Weighted cluster bounds for the mass-imbalanced Hubbard model on a chain with four-rings, hexagons and five sites per cell at n = 1/2

Spin-½ electrons move on an infinite one-dimensional lattice with sites A, B, C, D and E in each cell. Each cell's bonds, with the far end's cell offset in brackets, are of four types:
  α: A–B
  β: A–C, A–E(1)
  γ: B–E, B–C(1)
  δ: D–E, D–C(1)
Coordination numbers are 3 for A, B, C and E, and 2 for D.

  H = Σ_bonds [−t↑ T↑_ij − t↓ T↓_ij] + Σ_sites U d_i,

with T↑_ij = c†_i↑ c_j↑ + h.c., T↓_ij = c†_i↓ c_j↓ + h.c., n_i = n_i↑ + n_i↓ and d_i = n_i↑ n_i↓. Here t↑ = 1, t↓ = 0.5 and U = 6. There are n = 1/2 electrons per site, or 5/2 per cell, with any magnetization, and e is the ground-state energy per site. How well do clusters of 2 to 8 sites bound e from below?

Bounds are rounded outwards (lower ones down, upper ones up), and levels are rounded down unless marked “about”. Unless stated otherwise, gaps and percentages come from the printed numbers.

Single bonds. Sharing each site's terms equally among its bonds writes H as a sum of two-site operators h.
  α, 1 per cell (1 = A, 2 = B): h = −T↑_12 − 0.5 T↓_12 + 2(d_1 + d_2). With N = 0 to 4 electrons the lowest levels are 0, −1, 1 − 0.5√13 ≥ −0.8028, 1 and 4.
  β, 2 per cell (1 = A, 2 = C): the same h as α.
  γ, 2 per cell (1 = B, 2 = E): the same h as α.
  δ, 2 per cell (1 = D, 2 = E): h = −T↑_12 − 0.5 T↓_12 + 3 d_1 + 2 d_2. The levels are 0, −1, −0.7186, 2.5 − 0.5√5 ≥ 1.3819 and 5.
The minima add, so e ≥ [−1 + 2 × (−1) + 2 × (−1) + 2 × (−1)]/5 = −1.4000.

Upper bounds come from trial states. Uncorrelated sites, filled at random so as to minimize just the on-site terms, have energy 0. A Hartree–Fock state (local spins up to 0.25, a net spin of 0.25 per site) gives e ≤ −0.6874. Matrix-product states of bond dimension 16, 40 and 100 give e ≤ −0.6947, −0.7057 and −0.7085, the last with Sᶻ = 1/2 per cell. A gap is the distance from a lower bound to −0.7085, relative to the energy 0.7085 gained over the uncorrelated sites.

Anderson's clusters. Averaging a ground state over the lattice's symmetries keeps its energy and gives equivalent terms equal means. The equivalent sites are C ~ E. So if a cluster operator h has the same total coefficient, for each type of term, as one cell of H − μ Σ n_i, then 5e − 2.5μ = ⟨h⟩, which is at least the lowest level λ of h over all sectors of particle number and Sᶻ. Each bound has its own best μ, and a cluster's means refer to a mixture of the lowest states of h with the right density. Several clusters (I, II, …) may share h, and then their λ add. In equal sharing, each of them counts once for every symmetric copy that it has per cell. The table gives the lower bound on e when each total is shared equally, and when the shares are optimized. Sites are named by position, so B1 is site B of cell 1.
row | sites | shape | bonds | largest sector | equal weights | optimized | gap | seconds
(a) | A0 B0 E0; A0 D1 E1; B0 D0 E0 | path; path; path | 1α 1γ; 1β 1δ; 1γ 1δ | 9 | −1.0625 | −1.0236 | 44% | 0.2
(b) | B0 D0 E0; A0 B0 C0; D0 E0 C1 | path; path; path | 1γ 1δ; 1α 1β; 2δ | 9 | −1.0798 | −1.0351 | 46% | 0.3
(c) | A0 B1 D1 E1; A0 B0 E0 C1; A0 B0 C0 E1 | star; star; star | 1β 1γ 1δ; 1α 2γ; 1α 2β | 36 | −0.9605 | −0.8964 | 27% | 0.6
(d) | A0 B0 D0 A1 C1; A0 B0 D0 E0 C1; A0 B0 C0 E0 E1 | tree; 4-ring, one dangling site; tree | 1α 1β 1γ 1δ; 1α 2γ 2δ; 1α 2β 1γ | 100 | −0.9320 | −0.8317 | 17% | 2
(e) | A0 B0 D0 A1 C1; A0 B0 D0 E0 C1; A0 B0 C0 D1 E1 | tree; 4-ring, one dangling site; tree | 1α 1β 1γ 1δ; 1α 2γ 2δ; 1α 2β 1δ | 100 | −0.9001 | −0.8208 | 16% | 2
(f) | A0 B0 D0 E0 A1 C1; A0 B0 C0 D0 E0 E1 | 4-ring, two dangling sites; tree | 1α 1β 2γ 2δ; 1α 2β 1γ 1δ | 400 | −0.8749 | −0.7905 | 12% | 3
(g) | A0 B0 D0 E0 A1 C1; A0 B0 C0 B1 D1 E1 | 4-ring, two dangling sites; tree | 1α 1β 2γ 2δ; 1α 2β 1γ 1δ | 400 | −0.8521 | −0.7885 | 11% | 3
(h) | A0 B0 D0 E0 A1 C1 E1; A0 B0 C0 D0 E0 C1 E1 | 4-ring, three dangling sites; 4-ring, three dangling sites | 1α 2β 2γ 2δ; 1α 2β 2γ 2δ | 1225 | −0.8419 | −0.7844 | 11% | 7
(i) | A0 B0 C0 D0 E0 A1 C1 E1 | 4-ring, four dangling sites | 1α 3β 2γ 2δ | 4900 | −0.8081 | −0.7739 | 9.2% | 19
Optimized, (f) with 6 sites beats every equal-weight row.

Number the sites as listed, from 1. Row (b) has bonds γ 13, δ 23 in I, α 12, β 13 in II and δ 12 13 in III. Its optimized weights, at μ = −0.19, round to
  h on I = −T↓_13 − 0.9 T↓_23 − 2 T↑_13 − 1.81 T↑_23 + 4.16 d_1 + 7.7 d_3 + 5.5 d_2 + 0.05 n_1 + 0.38 n_3 + 0.11 n_2.
  h on II = −0.5 T↓_12 − T↓_13 − T↑_12 − 2 T↑_13 + 6 d_1 + 1.84 d_2 + 3.91 d_3 + 0.19 n_1 + 0.14 n_2.
  h on III = −0.1(T↓_12 + T↓_13)/2 − 0.19(T↑_12 + T↑_13)/2 + 0.39(d_2 + d_3)/2 + 0.5 d_1 + 0.08 n_1.
With 0, 1, 2, … electrons the lowest levels are about 0.00, −2.473, −2.474, −1.31, 2.95, 8.81, 18.44 on I; 0.00, −2.129, −2.126, −1.39, 0.66, 4.92, 12.41 on II; 0.00, −0.100, −0.100, −0.03, 0.15, 0.43, 1.05 on III. The proved minima give e ≥ [−2.4743 − 2.1293 − 0.1002 − 0.19 × 2.5]/5 ≥ −1.0358. A separate certificate, not shown, has less rounded coefficients, and its own minima over all particle numbers give −1.0351.

Row (c) has bonds β 14, γ 24, δ 34 in I, α 12, γ 23 24 in II and α 12, β 13 14 in III. In its certificate, at μ = −0.32, h is the sum over rows of the coefficient times the average of the operators.
operators | equal share | mean at equal shares (uncertified) | optimized coefficient, rounded
T↑_ij on α bonds, total −1:
  II: T↑_12 | 1/2 | 0.53 | −0.5
  III: T↑_12 | 1/2 | 0.53 | −0.5
T↓_ij on α bonds, total −0.5:
  II: T↓_12 | 1/2 | 0.52 | −0.25
  III: T↓_12 | 1/2 | 0.52 | −0.25
T↑_ij on β bonds, total −2:
  I: T↑_14 | 1/2 | 0.40 | −1.31
  III: T↑_13, T↑_14 | 1/2 | 0.53 | −0.69
T↓_ij on β bonds, total −1:
  I: T↓_14 | 1/2 | 0.52 | −0.64
  III: T↓_13, T↓_14 | 1/2 | 0.47 | −0.36
T↑_ij on γ bonds, total −2:
  I: T↑_24 | 1/2 | 0.40 | −1.31
  II: T↑_23, T↑_24 | 1/2 | 0.53 | −0.69
T↓_ij on γ bonds, total −1:
  I: T↓_24 | 1/2 | 0.52 | −0.64
  II: T↓_23, T↓_24 | 1/2 | 0.47 | −0.36
d_i on A, total 6:
  I: d_1 | 1/2 | 0.01 | 2.64
  II: d_1 | 1/4 | 0.01 | 0.86
  III: d_1 | 1/4 | 0.07 | 2.5
d_i on B, total 6:
  I: d_2 | 1/2 | 0.01 | 2.64
  II: d_2 | 1/4 | 0.07 | 2.5
  III: d_2 | 1/4 | 0.01 | 0.86
d_i on C and E, total 12:
  I: d_4 | 1/3 | 0.07 | 9.35
  II: d_3, d_4 | 1/3 | 0.01 | 1.32
  III: d_3, d_4 | 1/3 | 0.01 | 1.33
n_i on A, total 0.32:
  I: n_1 | 1/2 | 0.40 | 0.16
  II: n_1 | 1/4 | 0.46 | −0.03
  III: n_1 | 1/4 | 0.71 | 0.19
n_i on B, total 0.32:
  I: n_2 | 1/2 | 0.40 | 0.16
  II: n_2 | 1/4 | 0.71 | 0.19
  III: n_2 | 1/4 | 0.46 | −0.03
n_i on C and E, total 0.64:
  I: n_4 | 1/3 | 0.70 | 0.84
  II: n_3, n_4 | 1/3 | 0.41 | −0.1
  III: n_3, n_4 | 1/3 | 0.41 | −0.1
The terms that leave no choice add −2 T↑_34 − T↓_34 + 6 d_3 + 0.32 n_3 on I.
The levels are about 0.00, −2.201, −2.204, −1.84, −0.52, 2.20, 5.62, 12.21, 23.59 on I; 0.00, −0.63, −0.739, −0.737, −0.54, 0.04, 0.71, 1.89, 4.80 on II; 0.00, −0.63, −0.739, −0.737, −0.54, 0.05, 0.72, 1.90, 4.81 on III. The proved minima give e ≥ [−2.2042 − 0.7392 − 0.7390 − 0.32 × 2.5]/5 ≥ −0.8965. A separate certificate with less rounded coefficients gives −0.8964. Equal weights let ⟨n_1⟩ in III exceed ⟨n_1⟩ in I by 0.31, and the optimum brings both to about 0.51.

Reweighting (c) gains 0.0641, or 25% of its gap at equal weights. By the unrounded bounds of separate runs, reweighting only d_i gives 71% of that gain, only n_i gives 64%, only T↑_ij gives 7% and only T↓_ij gives 1%. Reweighting all but d_i gives 71%, all but n_i gives 84%, all but T↑_ij gives 88% and all but T↓_ij gives 98%.

The gap 0.1879 of (c) splits among the terms of H by the difference of their uncertified means:
term | coefficient per site | mean in the bound | in the best trial state | part of the gap
T↑_ij on α bonds | −0.2 | 0.6560 | 0.5019 | 0.0308
T↓_ij on α bonds | −0.1 | 0.2710 | 0.1200 | 0.0151
T↑_ij on β bonds | −0.4 | 0.4354 | 0.4738 | −0.0154
T↓_ij on β bonds | −0.2 | 0.3984 | 0.1067 | 0.0583
T↑_ij on γ bonds | −0.4 | 0.4354 | 0.3862 | 0.0197
T↓_ij on γ bonds | −0.2 | 0.3984 | 0.2578 | 0.0281
T↑_ij on δ bonds | −0.4 | 0.6715 | 0.4112 | 0.1041
T↓_ij on δ bonds | −0.2 | 0.2161 | 0.3162 | −0.0200
d_i on A | 1.2 | 0.0153 | 0.0057 | −0.0115
d_i on B | 1.2 | 0.0153 | 0.0089 | −0.0077
d_i on C and E | 2.4 | 0.0158 | 0.0097 | −0.0146
d_i on D | 1.2 | 0.0057 | 0.0065 | 0.0010

Result: −0.7739 ≤ e ≤ −0.7085, a gap of 9.2%. The lower bound comes from row (i), by a separate certificate that is not shown. The best mean-field energy found, −0.6874, is too high by 0.0211 to 0.0865.